A one-dimensional cluster ABCD with contact forces

The real line holds one particle A of mass 1, one particle B of mass 4, one particle C of mass 2 and one particle D of mass 1. H = Σpᵢ²/2mᵢ + Σgᵢⱼδ(xᵢ − xⱼ) over six pairs (ħ = 1), where g(AB) = 0, g(AC) = 1, g(AD) = −2, g(BC) = −2, g(BD) = −2 and g(CD) = 1. Is ABCD stable, and where is the bottom E of its spectrum?

Decimal bounds, including those on the margin of stability, are rounded outwards (lower ones down, upper ones up). Percentages come from the printed bounds.

A pair of reduced mass μ has the cusp exp(−κ|x|), with κ = −μg: κ(AB) = 0 × 4/5 = 0, κ(AC) = −1 × 2/3 = −2/3, κ(AD) = 2 × 1/2 = 1, κ(BC) = 2 × 4/3 = 8/3, κ(BD) = 2 × 4/5 = 8/5 and κ(CD) = −1 × 2/3 = −2/3. So AD is bound at −½ × 1 × 2 = −1, BC is bound at −½ × 8/3 × 2 = −8/3 and BD is bound at −½ × 8/5 × 2 = −8/5.

Hall–Post: the internal kinetic energy is the sum of the pairs' relative ones with weights (mᵢ + mⱼ)/8, and each weight divides that pair's energy. Dropping the AC and CD repulsion leaves E ≥ −1/(1/4) − (8/3)/(3/4) − (8/5)/(5/8) = −2276/225 ≥ −10.1156.

Barta: E is at least the least Hψ/ψ of any positive ψ. The product ψ of the six cusps cancels every δ, and decays in each gap at the rate a = Σκ of the pairs spanning it. With vᵢ = −∂ᵢ ln ψ/mᵢ, the twelve orderings up to reflection have
ordering | a | v | Hψ/ψ = −Σ½mv² | probability, rounded to sum to 1
ABCD | 1/3, 23/5, 29/15 | −1/3, −16/15, 4/3, 29/15 | −269/45 | 0.0228
ABDC | 1/3, 23/5, 4/3 | −1/3, −16/15, 49/15, 2/3 | −73/9 | 0.0330
ACBD | 1/3, 3, 29/15 | −1/3, −4/3, 4/15, 29/15 | −173/45 | 0.0349
ACDB | 1/3, 3, 64/15 | −1/3, −4/3, −19/15, 16/15 | −221/45 | 0.0158
ADBC | 1/3, 4/15, 4/3 | −1/3, 1/15, −4/15, 2/3 | −29/45 | 0.5696
ADCB | 1/3, 4/15, 64/15 | −1/3, 1/15, −2, 16/15 | −19/3 | 0.1780
BACD | 64/15, 23/5, 29/15 | −16/15, −1/3, 4/3, 29/15 | −269/45 | 0.0018
BADC | 64/15, 23/5, 4/3 | −16/15, −1/3, 49/15, 2/3 | −73/9 | 0.0026
BCAD | 64/15, 4/15, 29/15 | −16/15, 2, −5/3, 29/15 | −143/15 | 0.0307
BDAC | 64/15, 3, 4/3 | −16/15, 19/15, 5/3, 2/3 | −221/45 | 0.0039
CABD | 4/3, 3, 29/15 | −2/3, −5/3, 4/15, 29/15 | −173/45 | 0.0087
CBAD | 4/3, 4/15, 29/15 | −2/3, 4/15, −5/3, 29/15 | −173/45 | 0.0982
The least value, in BCAD, proves E ≥ −143/15 ≥ −9.5334. The probabilities go as 1/Πa, and averaging with their unrounded values gives E ≤ −6059/2115 ≤ −2.8647.

The v need not be a gradient. Squaring ∂ᵢ + mᵢvᵢ proves E ≥ −max Σ½mv² whenever the separation speeds of two neighbours, before and after their exchange, add up to at least −2g: 0 for AB, −2 for AC, 4 for AD, 4 for BC, 4 for BD and −2 for CD. The optimum rounds to this, with v reversed and negated in mirror images.
ordering | v | Σ½mv²
ABCD | 0, −0.98, 1.23, 1.45 | 4.48495
ABDC | −0.33, −0.73, 2.56, 0.34 | 4.51265
ACBD | −0.46, −1.45, 0.34, 2.04 | 4.5203
ACDB | −0.5, −1.18, −1.26, 1.04 | 4.4744
ADBC | −1.83, −0.83, −0.12, 1.56 | 4.4813
ADCB | −1.22, 0.5, −1.42, 0.9 | 4.5056
BACD | −0.92, 0.16, 0.86, 1.77 | 4.01165
BADC | −0.62, −0.22, 2.72, 0 | 4.4922
BCAD | −0.73, 1.46, −1.14, 1.14 | 4.497
BDAC | −0.99, 0.85, 1.91, 0.59 | 4.4936
CABD | −0.64, −1.65, 0.16, 2.32 | 4.51325
CBAD | −1.28, 0.53, −1.28, 1.72 | 4.4986
In CBAD, for instance, CB has 1.81 + 2.19 = 4 with BCAD, BA has −1.81 + 1.81 = 0 with CABD and AD has 3 + 1 = 4 with CBDA. Hence E ≥ −4.5203.

For an upper bound, let the rate in a gap depend freely on the two groups that it separates: a = 0.94 for A–BCD, 4 for B–ACD, 2.2 for C–ABD, 1.9 for D–ABC, 4.5 for AB–CD, 3.4 for AC–BD and 1.1 for AD–BC.
ordering | probability | v | Σ½mv² | contacts Σga
ABCD | 0.0753 | −0.94, −0.89, 1.3, 1.9 | 5.521 | −9 + 1.9 = −7.1
ABDC | 0.0651 | −0.94, −0.89, 2.3, 1.1 | 5.881 | −9 + 2.2 = −6.8
ACBD | 0.0997 | −0.94, −1.23, 0.375, 1.9 | 4.041 | 0.94 − 6.8 − 3.8 = −9.66
ACDB | 0.0474 | −0.94, −1.23, −0.6, 1 | 4.135 | 0.94 + 3.4 − 8 = −3.66
ADBC | 0.2662 | −0.94, −0.16, −0.275, 1.1 | 1.816 | −1.88 − 2.2 − 4.4 = −8.48
ADCB | 0.1464 | −0.94, −0.16, −1.45, 1 | 4.557 | −1.88 + 1.1 − 8 = −8.78
BACD | 0.0177 | −1, −0.5, 1.3, 1.9 | 5.620 | 4.5 + 1.9 = 6.4
BADC | 0.0153 | −1, −0.5, 2.3, 1.1 | 5.980 | −9 + 2.2 = −6.8
BCAD | 0.0724 | −1, 1.45, −0.8, 1.9 | 6.228 | −8 + 1.1 − 3.8 = −10.7
BDAC | 0.0202 | −1, 0.6, 1.2, 1.1 | 4.110 | −8 − 6.8 + 2.2 = −12.6
CABD | 0.0426 | −1.1, −1.2, 0.375, 1.9 | 4.016 | 2.2 − 3.8 = −1.6
CBAD | 0.1317 | −1.1, 0.275, −0.8, 1.9 | 3.486 | −4.4 − 3.8 = −8.2
The unrounded entries give E ≤ −3.9218, and sums of 3, 8 and 24 such functions give −3.9920, −4.0605 and −4.0887 (1.3 s).

Against E ≤ −4.0887, relative gaps are 147% for Hall–Post, 133% for Barta and 10% for the unrounded v, whose bound is −4.4985 (30 ms). Dropping the AC repulsion lowers that to −4.779. Dropping the CD repulsion lowers that to −5.207. Uncertified, the optimum's multipliers (and the trial state) give probability 0.164 (0.223) to ADBC, 0.143 (0.144) to ADCB and 0.174 (0.133) to CBAD, the trial state's three likeliest orderings, while ⟨δ⟩ is 0.24 (0.50) for AB, 0.10 (0.35) for AC, 1.04 (0.95) for AD, 2.41 (2.45) for BC, 1.29 (1.18) for BD and 0.39 (0.61) for CD.

The same bound on the fragments gives thresholds of −11/3 for AD + BC, at least −3.5672 for A + BCD, at least −2.9158 for C + ABD, at least −2.6667 for D + ABC, −8/5 for AC + BD, at least −1.0001 for B + ACD and 0 for AB + CD. So ABCD is stable, by at least 0.4220 and at most 0.8319, against AD + BC.